A lower bound worked in full for H₂AsSH with As–H at 2.2 Å, (4e, 4o)

The model geometry is Cs, with these bond lengths in Å: As–S 2.25; S–H1 1.35; As–H2, As–H3 1.52. Angles: H2–As–S 95°, H1–S–As 94°. Dihedral: H2–As–S–H1 −134°. From there As–H2 and As–H3 are set to 2.2 Å, the pieces moving rigidly. H is the Coulomb Hamiltonian of 4 electrons in the 4 natural orbitals of a ¹A′ CASSCF/cc-pVDZ solution, with 24 inner orbitals (18 a′, 6 a″) kept full.

Orbitals (Cs labels; main atomic weights):
1 (a′): σ(As–H); As 4p 53%, H2/H3 1s 46%
2 (a″): σ(As–H); H2/H3 1s 54%, As 4p 44%
3 (a′): σ*(As–H); H2/H3 1s 51%, As 4p 43%
4 (a″): σ*(As–H); As 4p 51%, H2/H3 1s 46%

With E_pq = Σ_σ a†_pσ a_qσ, and leaving out the constant energy of the nuclei and inner orbitals, H = Σ h_pq E_pq + ½ Σ (pq|rs)(E_pq E_rs − δ_qr E_ps). The integrals below, rounded to whole millihartrees (mEh), define this finite model, whose lower bounds say nothing about the continuum. Those not related to them by permutation symmetry are zero.
h₁₁ = −1251, h₂₂ = −1246, h₃₃ = −1059, h₄₄ = −1026, h₁₃ = −19, h₂₄ = −3
(11|11) = 323, (22|22) = 328, (33|33) = 353, (44|44) = 336, (11|22) = 313, (11|33) = 330, (11|44) = 310, (22|33) = 324, (22|44) = 322, (33|44) = 326
(12|12) = 87, (13|13) = 85, (14|14) = 54, (23|23) = 67, (24|24) = 87, (34|34) = 85
(11|13) = 1, (11|24) = −16, (12|14) = −55, (12|23) = −62, (12|34) = 82, (13|22) = −23, (13|24) = 74, (13|33) = −6, (13|44) = −9, (14|23) = 59, (14|34) = −57, (22|24) = −18, (23|34) = −64, (24|33) = −24, (24|44) = 1

Enclose its lowest singlet energy E by a trial state and a certificate short enough to check.

Energy bounds are rounded outwards (lower ones down, upper ones up), and floors on eigenvalues and the certificate's constant are rounded down. Gaps come from the printed energies.

The determinant Φ with occupations |2200⟩ has E₀ = 2h₁₁ + 2h₂₂ + (11|11) + (22|22) + 4(11|22) − 2(12|12) = −3265. These orthogonal functions have its spin:
E₄₂²Φ/2, with coupling to Φ (24|24) = 87, lies −2h₂₂ + 2h₄₄ − (22|22) + (44|44) − 4(11|22) + 4(11|44) + 2(12|12) − 2(14|14) = 502 above it
E₃₁²Φ/2, with coupling to Φ (13|13) = 85, lies −2h₁₁ + 2h₃₃ − (11|11) + (33|33) − 4(11|22) + 4(22|33) + 2(12|12) − 2(23|23) = 498 above it
E₃₂E₄₁Φ, with squared norm 4 and coupling to Φ −2(13|24) + 4(14|23) = 88
E₃₁²E₄₂²Φ/4, with coupling to Φ 0
On Φ and these, H − E₀ has the lower triangle [0; 87, 502; 85, 0, 498; 88, −312, −312, 2228; 0, 85, 87, 88, 918]. The coefficients 1, −0.22, −0.22, −0.09, 0.05 give E ≤ −3265 − 52.0646/1.1317 ≤ −3311.00. Full CI, which is numerically exact, gives E ≤ −3345.420, so the correlation energy E₀ − E is 80.420 mEh.

On 4 electrons, H is a sum over pairs of K = (h + h′)/3 + v, where h and h′ act on the pair's two electrons and v is their repulsion. A singlet has on average 3 singlet and 3 triplet pairs. Each costs at least K's lowest eigenvalue for its spin (the D condition). The normalized pair 11 has 2×(−1251)/3 + 323 = −511.0, and 12 has (−1251 − 1246)/3 + 313 ± 87. Here are K's blocks, as rounded lower triangles, each with a floor on its eigenvalues that was proved by exact elimination.
Singlet 11, 13, 22, 24, 33, 44: [−511.0; −7.5, −355.0; 87.0, −87.7, −502.7; −77.8, 141.0, −26.9, −348.3; 85.0, −17.4, 67.0, −90.5, −353.0; 54.0, −80.6, 87.0, 0, 85.0, −348.0] ≥ −627.4
Singlet 12, 14, 23, 34: [−432.3; −72.0, −395.0; −91.3, 156.0, −377.3; 133.0, −72.3, −89.0, −284.0] ≥ −544.3
Triplet 12, 14, 23, 34: [−606.3; 38.0, −503.0; −32.7, 8.0, −511.3; 15.0, 41.7, −39.0, −454.0] ≥ −629.0
Triplet 13, 24: [−525.0; 23.0, −522.3] ≥ −546.8
So E ≥ −3×627.4 − 3×629.0 = −3769.2, a gap of 527% of the correlation energy.

Holes give the Q condition. The full shell has the Fock elements F₁₁ = −1251 + 323 + 2×313 − 87 + 2×330 − 85 + 2×310 − 54 = 752, F₂₂ = −1246 + 328 + 2×313 − 87 + 2×324 − 67 + 2×322 − 87 = 759, F₃₃ = −1059 + 353 + 2×330 − 85 + 2×324 − 67 + 2×326 − 85 = 1017, F₄₄ = −1026 + 336 + 2×310 − 54 + 2×322 − 87 + 2×326 − 85 = 1000, F₁₃ = 31 and F₂₄ = 19, and the energy tr(h + F) = −1054. Its 4 holes have −F for h and the same repulsion, and form 3 singlet and 3 triplet pairs.
Singlet 11, 13, 22, 24, 33, 44: [−178.3; −13.2, −174.7; 87.0, −87.7, −178.0; −77.8, 141.0, −34.4, −177.3; 85.0, −23.1, 67.0, −90.5, −325.0; 54.0, −80.6, 87.0, −7.5, 85.0, −330.7] ≥ −450.5
Singlet 12, 14, 23, 34: [−103.7; −77.3, −220.0; −95.3, 156.0, −201.0; 133.0, −76.3, −94.3, −261.3] ≥ −368.4
Triplet 12, 14, 23, 34: [−277.7; 32.7, −328.0; −28.7, 8.0, −335.0; 15.0, 37.7, −33.7, −431.3] ≥ −453.8
Triplet 13, 24: [−344.7; 23.0, −351.3] ≥ −371.3
So E ≥ −1054 − 3×450.5 − 3×453.8 = −3766.9, a gap of 524%.

Subtracting squares first does better. Let γ_pq = ⟨E_pq⟩ and Γ_pq,rs = Σ_στ ⟨a†_pσ a†_qτ a_sτ a_rσ⟩ = Γ_qp,sr = Γ_rs,pq in a real state, so that ⟨H⟩ = Σ h_pq γ_pq + ½ Σ (pr|qs) Γ_pq,rs. ‖B‖² is ⟨B†B⟩ summed over any spin components, P†_pq = a†_p↑a†_q↓ + a†_q↑a†_p↓ (one term if p = q), and σ_pq = a†_p σ a_q with Pauli's matrices.
s₁ = ‖P†₁₂ − 0.57P†₂₃ − 0.53P†₁₄ + 0.32P†₃₄‖² = 3.4164 − 1.2809γ₁₁ − 1.3249γ₂₂ − 0.4273γ₃₃ − 0.3833γ₄₄ + 1.4792γ₁₃ + 1.4248γ₂₄ + Γ₁₂,₁₂ + Γ₁₂,₂₁ + 0.2809Γ₁₄,₁₄ + 0.2809Γ₁₄,₄₁ + 0.3249Γ₂₃,₂₃ + 0.3249Γ₂₃,₃₂ + 0.1024Γ₃₄,₃₄ + 0.1024Γ₃₄,₄₃ − 1.06Γ₁₂,₁₄ − 1.14Γ₁₂,₂₃ − 1.14Γ₁₂,₃₂ + 0.64Γ₁₂,₃₄ − 1.06Γ₁₂,₄₁ + 0.64Γ₁₂,₄₃ + 0.6042Γ₁₄,₂₃ + 0.6042Γ₁₄,₃₂ − 0.3392Γ₁₄,₃₄ − 0.3392Γ₁₄,₄₃ − 0.3648Γ₂₃,₃₄ − 0.3648Γ₂₃,₄₃
s₂ = ‖P†₂₂ + 0.94P†₁₁ + 0.3P†₃₃ + 0.28P†₄₄‖² = 2.052 − 0.8836γ₁₁ − γ₂₂ − 0.09γ₃₃ − 0.0784γ₄₄ + 0.4418Γ₁₁,₁₁ + 0.5Γ₂₂,₂₂ + 0.045Γ₃₃,₃₃ + 0.0392Γ₄₄,₄₄ + 0.94Γ₁₁,₂₂ + 0.282Γ₁₁,₃₃ + 0.2632Γ₁₁,₄₄ + 0.3Γ₂₂,₃₃ + 0.28Γ₂₂,₄₄ + 0.084Γ₃₃,₄₄
s₃ = ‖P†₂₂ − 0.94P†₁₃ − 0.8P†₂₄ + 0.2P†₄₄‖² = 4.0872 − 0.8836γ₁₁ − 1.64γ₂₂ − 0.8836γ₃₃ − 0.68γ₄₄ + 1.92γ₂₄ + 0.8836Γ₁₃,₁₃ + 0.8836Γ₁₃,₃₁ + 0.5Γ₂₂,₂₂ + 0.64Γ₂₄,₂₄ + 0.64Γ₂₄,₄₂ + 0.02Γ₄₄,₄₄ − 1.88Γ₁₃,₂₂ + 1.504Γ₁₃,₂₄ + 1.504Γ₁₃,₄₂ − 0.376Γ₁₃,₄₄ − 1.6Γ₂₂,₂₄ + 0.2Γ₂₂,₄₄ − 0.32Γ₂₄,₄₄
s₄ = ‖P†₁₁ − 0.95P†₁₃ − 0.75P†₂₄ + 0.24P†₃₃‖² = 3.9876 − 1.9025γ₁₁ − 0.5625γ₂₂ − 0.9601γ₃₃ − 0.5625γ₄₄ + 2.356γ₁₃ + 0.5Γ₁₁,₁₁ + 0.9025Γ₁₃,₁₃ + 0.9025Γ₁₃,₃₁ + 0.5625Γ₂₄,₂₄ + 0.5625Γ₂₄,₄₂ + 0.0288Γ₃₃,₃₃ − 1.9Γ₁₁,₁₃ − 1.5Γ₁₁,₂₄ + 0.24Γ₁₁,₃₃ + 1.425Γ₁₃,₂₄ − 0.456Γ₁₃,₃₃ + 1.425Γ₁₃,₄₂ − 0.36Γ₂₄,₃₃
s₅ = ‖E₁₃ + 0.96E₂₄ + 0.36E₃₁ + 0.36E₄₂‖² = 0.1296γ₁₁ + 0.1296γ₂₂ + γ₃₃ + 0.9216γ₄₄ + 1.1296Γ₁₃,₃₁ + 1.0512Γ₂₄,₄₂ + 0.72Γ₁₁,₃₃ + 1.4112Γ₁₂,₃₄ + 2.1792Γ₁₄,₃₂ + 0.6912Γ₂₂,₄₄
s₆ = ‖E₂₁ + 0.81E₄₃ − 0.77E₁₄ + 0.52E₃₄‖² = γ₁₁ + 0.6561γ₃₃ + 0.8633γ₄₄ + Γ₁₂,₂₁ + 0.5929Γ₁₄,₄₁ + 0.9265Γ₃₄,₄₃ − 1.54Γ₁₁,₂₄ + 1.04Γ₁₃,₂₄ − 1.2474Γ₁₃,₄₄ + 1.62Γ₁₄,₂₃ − 0.8008Γ₁₄,₄₃ + 0.8424Γ₃₃,₄₄
s₇ = ‖σ₃₄ + 0.91σ₁₂ + 0.76σ₄₃ + 0.64σ₂₁‖² = 1.2288γ₁₁ + 2.4843γ₂₂ + 1.7328γ₃₃ + 3γ₄₄ − 2.4754Γ₁₂,₁₂ − 1.2377Γ₁₂,₂₁ − 3.1552Γ₃₄,₃₄ − 1.5776Γ₃₄,₄₃ − 3.4944Γ₁₁,₂₂ − 2.6632Γ₁₃,₂₄ − 5.3264Γ₁₃,₄₂ − 2.7928Γ₁₄,₂₃ − 5.5856Γ₁₄,₃₂ − 4.56Γ₃₃,₄₄
s₈ = ‖σ₂₂ + 0.83σ₁₁‖² = 2.0667γ₁₁ + 3γ₂₂ − 2.0667Γ₁₁,₁₁ − 1.66Γ₁₂,₁₂ − 3.32Γ₁₂,₂₁ − 3Γ₂₂,₂₂
s₉ = ‖P†₂₃ + 0.94P†₁₂ + 0.86P†₁₄ + 0.25P†₃₄‖² = 5.3714 − 1.6232γ₁₁ − 1.8836γ₂₂ − 1.0625γ₃₃ − 0.8021γ₄₄ − 2.31γ₁₃ − 2.1168γ₂₄ + 0.8836Γ₁₂,₁₂ + 0.8836Γ₁₂,₂₁ + 0.7396Γ₁₄,₁₄ + 0.7396Γ₁₄,₄₁ + Γ₂₃,₂₃ + Γ₂₃,₃₂ + 0.0625Γ₃₄,₃₄ + 0.0625Γ₃₄,₄₃ + 1.6168Γ₁₂,₁₄ + 1.88Γ₁₂,₂₃ + 1.88Γ₁₂,₃₂ + 0.47Γ₁₂,₃₄ + 1.6168Γ₁₂,₄₁ + 0.47Γ₁₂,₄₃ + 1.72Γ₁₄,₂₃ + 1.72Γ₁₄,₃₂ + 0.43Γ₁₄,₃₄ + 0.43Γ₁₄,₄₃ + 0.5Γ₂₃,₃₄ + 0.5Γ₂₃,₄₃

In ⟨H⟩ − 100.4s₁ − 108.4s₂ − 53s₃ − 29s₄ − 21s₅ − 23s₆ − 7s₇ − 5.9s₈ − 8.6s₉, these coefficients change:
constant: −3.4164×100.4 − 2.052×108.4 − 4.0872×53 − 3.9876×29 − 5.3714×8.6 ≥ −943.9
γ₁₁: −1251 + 1.2809×100.4 + 0.8836×108.4 + 0.8836×53 + 1.9025×29 − 0.1296×21 − 23 − 1.2288×7 − 2.0667×5.9 + 1.6232×8.6 ≈ −957.17
γ₂₂: −1246 + 1.3249×100.4 + 108.4 + 1.64×53 + 0.5625×29 − 0.1296×21 − 2.4843×7 − 3×5.9 + 1.8836×8.6 ≈ −922.96
γ₃₃: −1059 + 0.4273×100.4 + 0.09×108.4 + 0.8836×53 + 0.9601×29 − 21 − 0.6561×23 − 1.7328×7 + 1.0625×8.6 ≈ −970.75
γ₄₄: −1026 + 0.3833×100.4 + 0.0784×108.4 + 0.68×53 + 0.5625×29 − 0.9216×21 − 0.8633×23 − 3×7 + 0.8021×8.6 ≈ −979.98
γ₁₃: −38 − 1.4792×100.4 − 2.356×29 + 2.31×8.6 ≈ −234.97
γ₂₄: −6 − 1.4248×100.4 − 1.92×53 + 2.1168×8.6 ≈ −232.61
Γ₁₁,₁₁: 161.5 − 0.4418×108.4 − 0.5×29 + 2.0667×5.9 ≈ 111.3
Γ₁₂,₁₂: 313 − 100.4 + 2.4754×7 + 1.66×5.9 − 0.8836×8.6 ≈ 232.12
Γ₁₂,₂₁: 87 − 100.4 − 23 + 1.2377×7 + 3.32×5.9 − 0.8836×8.6 ≈ −15.75
Γ₁₃,₁₃: 330 − 0.8836×53 − 0.9025×29 ≈ 257
Γ₁₃,₃₁: 85 − 0.8836×53 − 0.9025×29 − 1.1296×21 ≈ −11.72
Γ₁₄,₁₄: 310 − 0.2809×100.4 − 0.7396×8.6 ≈ 275.44
Γ₁₄,₄₁: 54 − 0.2809×100.4 − 0.5929×23 − 0.7396×8.6 ≈ 5.8
Γ₂₂,₂₂: 164 − 0.5×108.4 − 0.5×53 + 3×5.9 = 101
Γ₂₃,₂₃: 324 − 0.3249×100.4 − 8.6 ≈ 282.78
Γ₂₃,₃₂: 67 − 0.3249×100.4 − 8.6 ≈ 25.78
Γ₂₄,₂₄: 322 − 0.64×53 − 0.5625×29 ≈ 271.77
Γ₂₄,₄₂: 87 − 0.64×53 − 0.5625×29 − 1.0512×21 ≈ 14.69
Γ₃₃,₃₃: 176.5 − 0.045×108.4 − 0.0288×29 ≈ 170.79
Γ₃₄,₃₄: 326 − 0.1024×100.4 + 3.1552×7 − 0.0625×8.6 ≈ 337.27
Γ₃₄,₄₃: 85 − 0.1024×100.4 − 0.9265×23 + 1.5776×7 − 0.0625×8.6 ≈ 63.92
Γ₄₄,₄₄: 168 − 0.0392×108.4 − 0.02×53 ≈ 162.69
Γ₁₁,₁₃: 2 + 1.9×29 = 57.1
Γ₁₁,₂₂: 87 − 0.94×108.4 + 3.4944×7 ≈ 9.56
Γ₁₁,₂₄: −110 + 1.5×29 + 1.54×23 = −31.08
Γ₁₁,₃₃: 85 − 0.282×108.4 − 0.24×29 − 0.72×21 ≈ 32.35
Γ₁₁,₄₄: 54 − 0.2632×108.4 ≈ 25.47
Γ₁₂,₁₄: −32 + 1.06×100.4 − 1.6168×8.6 ≈ 60.52
Γ₁₂,₂₃: −124 + 1.14×100.4 − 1.88×8.6 ≈ −25.71
Γ₁₂,₃₂: −46 + 1.14×100.4 − 1.88×8.6 ≈ 52.29
Γ₁₂,₃₄: 148 − 0.64×100.4 − 1.4112×21 − 0.47×8.6 ≈ 50.07
Γ₁₂,₄₁: −110 + 1.06×100.4 − 1.6168×8.6 ≈ −17.48
Γ₁₂,₄₃: 118 − 0.64×100.4 − 0.47×8.6 ≈ 49.7
Γ₁₃,₂₂: −124 + 1.88×53 = −24.36
Γ₁₃,₂₄: 164 − 1.504×53 − 1.425×29 − 1.04×23 + 2.6632×7 ≈ 37.69
Γ₁₃,₃₃: −12 + 0.456×29 ≈ 1.22
Γ₁₃,₄₂: 118 − 1.504×53 − 1.425×29 + 5.3264×7 ≈ 34.25
Γ₁₃,₄₄: −114 + 0.376×53 + 1.2474×23 ≈ −65.38
Γ₁₄,₂₃: 164 − 0.6042×100.4 − 1.62×23 + 2.7928×7 − 1.72×8.6 ≈ 70.84
Γ₁₄,₃₂: 148 − 0.6042×100.4 − 2.1792×21 + 5.5856×7 − 1.72×8.6 ≈ 65.88
Γ₁₄,₃₄: −18 + 0.3392×100.4 − 0.43×8.6 ≈ 12.36
Γ₁₄,₄₃: −114 + 0.3392×100.4 + 0.8008×23 − 0.43×8.6 ≈ −65.22
Γ₂₂,₂₄: −36 + 1.6×53 = 48.8
Γ₂₂,₃₃: 67 − 0.3×108.4 = 34.48
Γ₂₂,₄₄: 87 − 0.28×108.4 − 0.2×53 − 0.6912×21 ≈ 31.53
Γ₂₃,₃₄: −128 + 0.3648×100.4 − 0.5×8.6 ≈ −95.67
Γ₂₃,₄₃: −48 + 0.3648×100.4 − 0.5×8.6 ≈ −15.67
Γ₂₄,₃₃: −128 + 0.36×29 = −117.56
Γ₂₄,₄₄: 2 + 0.32×53 = 18.96
Γ₃₃,₄₄: 85 − 0.084×108.4 − 0.8424×23 + 4.56×7 ≈ 88.44
Sharing each, unrounded, among its equal moments gives new integrals, and a new K.
Singlet 11, 13, 22, 24, 33, 44: [−415.51; −15.01, −397.37; 9.56, −17.23, −413.31; −21.98, 35.97, −20.32, −347.85; 32.35, −54.52, 34.48, −83.13, −305.59; 25.47, −46.23, 31.53, −41.42, 88.44, −327.94] ≥ −424.58
Singlet 12, 14, 23, 34: [−410.33; −17.25, −364.48; −25.87, 68.36, −322.68; 49.88, −65.59, −94.44, −249.06] ≥ −424.58
Triplet 12, 14, 23, 34: [−378.84; 0.23, −376.08; 0.16, 2.48, −374.24; 0.18, −0.37, −1.23, −376.89] ≥ −378.89
Triplet 13, 24: [−373.92; 1.72, −377.24] ≥ −377.98
So E ≥ −943.9 − 3×424.58 − 3×378.89 = −3354.31, a gap of 11%, and with the short trial state −3354.31 ≤ E ≤ −3311.00.

What each square buys, with the weights optimized afresh each time:
square | E ≥ with those up to it | E ≥ with all but it
s₁ | −3541.5 | −3538.0
s₂ | −3442.4 | −3490.6
s₃ | −3410.9 | −3430.4
s₄ | −3399.9 | −3388.7
s₅ | −3376.1 | −3388.7
s₆ | −3369.6 | −3371.7
s₇ | −3365.1 | −3369.6
s₈ | −3360.3 | −3365.1
s₉ | −3353.6 | −3360.3

A semidefinite program over all squares of aa, a†a† and a†a (DQG) certifies −3346.762 (a gap of 1.7%, in 0.02 s). Adding T1 and T2′, the sums of two squares of cubic operators whose three-electron terms cancel, gives −3345.432 (a gap of 0.015%, in 0.06 s).